The best order of 7 unequal ions in a linear harmonic trap

7 classical particles move on the x axis: 2 of kind A (charge q = 1, trap energy 0.5x²), 3 of kind B (charge q = 2, trap energy x²), 1 of kind C (charge q = 4, trap energy 2x²) and 1 of kind D (charge q = 9, trap energy 4.5x²). A pair at distance r adds qq′/r. Find the order in the ground state, and enclose its energy E₀.

Bounds, including the cost of other orders, are rounded outwards (lower ones down, upper ones up), and the closest rival's energy down and its slack up. Percentages come from the printed bounds.

Clusters first. Write each trap energy as kx²/2. The k total 21, so Lagrange's identity bounds the trap energy below by Σ_pairs kk′r²/42, and each pair can be minimized alone.
pair | number | energy | best r | minimum
AA | 1 | (1/42)r² + 1/r | 2.759 | 0.5437
AB | 6 | (1/21)r² + 2/r | 2.759 | 1.0874
AC | 2 | (2/21)r² + 4/r | 2.759 | 2.1748
AD | 2 | (3/14)r² + 9/r | 2.759 | 4.8932
BB | 3 | (2/21)r² + 4/r | 2.759 | 2.1748
BC | 3 | (4/21)r² + 8/r | 2.759 | 4.3495
BD | 3 | (3/7)r² + 18/r | 2.759 | 9.7864
CD | 1 | (6/7)r² + 36/r | 2.759 | 19.5728
So E₀ ≥ 89.70. The sum of a triple's three such pair energies has the minimum (certified as below) ABA 2.964 (×3), ACA 5.184 (×1), ADA 10.656 (×1), ABB 4.779 (×6), ACB 8.145 (×6), ADB 16.390 (×6), ADC 27.788 (×2), BBB 7.279 (×1), BCB 11.855 (×3), BDB 22.937 (×3), BDC 35.905 (×3). Each pair lies in 5 triples, and dividing the total by 5 gives E₀ ≥ 95.11. The 35 clusters of 4, divided by 10, give 100.72. The 21 clusters of 5, divided by 10, give 105.13.

In a fixed order each pair energy is convex in x′ − x, so it lies above its tangent at trial positions, a constant force qq′/r². The particles then decouple. With G the net force on one from the others, minimizing kx²/2 − Gx gives E ≥ E_trial − Σ (kx − G)²/(2k) for that whole order. Take ABBDCBA at −3.73, −2.78, −1.82, −0.27, 1.53, 2.76, 3.71. For each later particle, a row gives the distance, the pair energy and the force on that particle.
A₁ | 0.95, 2.10526, 2.2161 | 1.91, 1.04712, 0.5482 | 3.46, 2.60116, 0.7518 | 5.26, 0.76046, 0.1446 | 6.49, 0.30817, 0.0475 | 7.44, 0.13441, 0.0181
B₂ | 0.96, 4.16667, 4.3403 | 2.51, 7.17131, 2.8571 | 4.31, 1.85615, 0.4307 | 5.54, 0.72202, 0.1303 | 6.49, 0.30817, 0.0475
B₃ | 1.55, 11.6129, 7.4922 | 3.35, 2.38806, 0.7129 | 4.58, 0.87336, 0.1907 | 5.53, 0.36166, 0.0654
D₄ | 1.8, 20, 11.1111 | 3.03, 5.94059, 1.9606 | 3.98, 2.26131, 0.5682
C₅ | 1.23, 6.50407, 5.2879 | 2.18, 1.83486, 0.8417
B₆ | 0.95, 2.10526, 2.2161
particle | G | kx | slack
A₁ | −3.7263 | −3.73 | 6.85×10⁻⁶
B₂ | −5.5898 | −5.56 | 0.000222
B₃ | −3.5727 | −3.64 | 0.00113
D₄ | −2.5388 | −2.43 | 0.000658
C₅ | 6.2697 | 6.12 | 0.00280
B₆ | 5.4009 | 5.52 | 0.00355
A₇ | 3.757 | 3.71 | 0.00110
The rows' pair energies sum to 6.95658 + 14.22432 + 15.23598 + 28.2019 + 8.33893 + 2.10526, and the trap adds 37.50675. The minimum for ABBDCBA is therefore in [112.5602, 112.5698].

trial for ABBDCBA | lower | upper | gap/E₀
equal spacing 1.2 from −3.7, matched to the equilibrium | 55 | 120 | 58%
equilibrium rounded to 0.1 | 111.85 | 112.64 | 0.70%
equilibrium rounded to 0.01 | 112.5602 | 112.5698 | 0.0085%
equilibrium rounded to 0.001 | 112.568910 | 112.568928 | 1.6×10⁻⁵%
Measured from the final upper bound, the cluster bounds leave 20%, 16%, 11% and 6.6%.

The closest rival, ABBDCAB, taken at −3.73, −2.78, −1.82, −0.27, 1.53, 2.53, 3.38, has the unbalanced forces 0.004, −0.028, 0.07, −0.079, −0.058, 0.052, −0.01, so it can't go below its energy less its slack, 112.860 − 0.004 = 112.856. Certifying all 210 orders (up to reflection) at their equilibria, in interval arithmetic, took 0.4 s. The table has the lowest 14 and the highest two.
rank | order | spacings | E, at least
1 | ABBDCBA | 0.95, 0.96, 1.55, 1.81, 1.22, 0.96 | 112.568924
2 | ABBDCAB | 0.95, 0.96, 1.55, 1.80, 1.00, 0.85 | 112.859
3 | ABCDBAB | 0.96, 1.22, 1.80, 1.54, 0.76, 0.83 | 112.898
4 | ABCDABB | 0.96, 1.22, 1.80, 1.32, 0.75, 1.03 | 112.925
5 | AABDCBB | 0.75, 0.83, 1.60, 1.78, 1.15, 1.03 | 112.926
6 | AACDBBB | 0.76, 1.08, 1.84, 1.50, 0.91, 1.02 | 112.942
7 | AABCDBB | 0.73, 0.80, 1.14, 1.77, 1.62, 1.07 | 112.976
8 | ABBDBCA | 0.95, 0.96, 1.54, 1.50, 1.15, 1.25 | 112.977
9 | ABADCBB | 0.95, 0.80, 1.37, 1.77, 1.15, 1.03 | 112.999
10 | AABBDCB | 0.73, 0.79, 0.89, 1.49, 1.85, 1.35 | 113.051
11 | ABBDACB | 0.95, 0.96, 1.54, 1.30, 0.96, 1.33 | 113.052
12 | ABACDBB | 0.93, 0.76, 0.94, 1.77, 1.62, 1.07 | 113.117
13 | ABCADBB | 0.95, 1.20, 0.93, 1.28, 1.61, 1.07 | 113.137
14 | AACBDBB | 0.75, 1.06, 1.11, 1.47, 1.61, 1.07 | 113.155
209 | CBAABBD | 1.10, 0.61, 0.46, 0.59, 0.76, 1.42 | 120.14
210 | CBBAABD | 1.11, 0.78, 0.59, 0.46, 0.60, 1.41 | 120.18
The first equilibrium's energy is at most 112.568925. So 112.568924 ≤ E₀ ≤ 112.568925, and the ground state is ABBDCBA. Any inequivalent order costs at least 0.29 more, about 0.26% of E₀.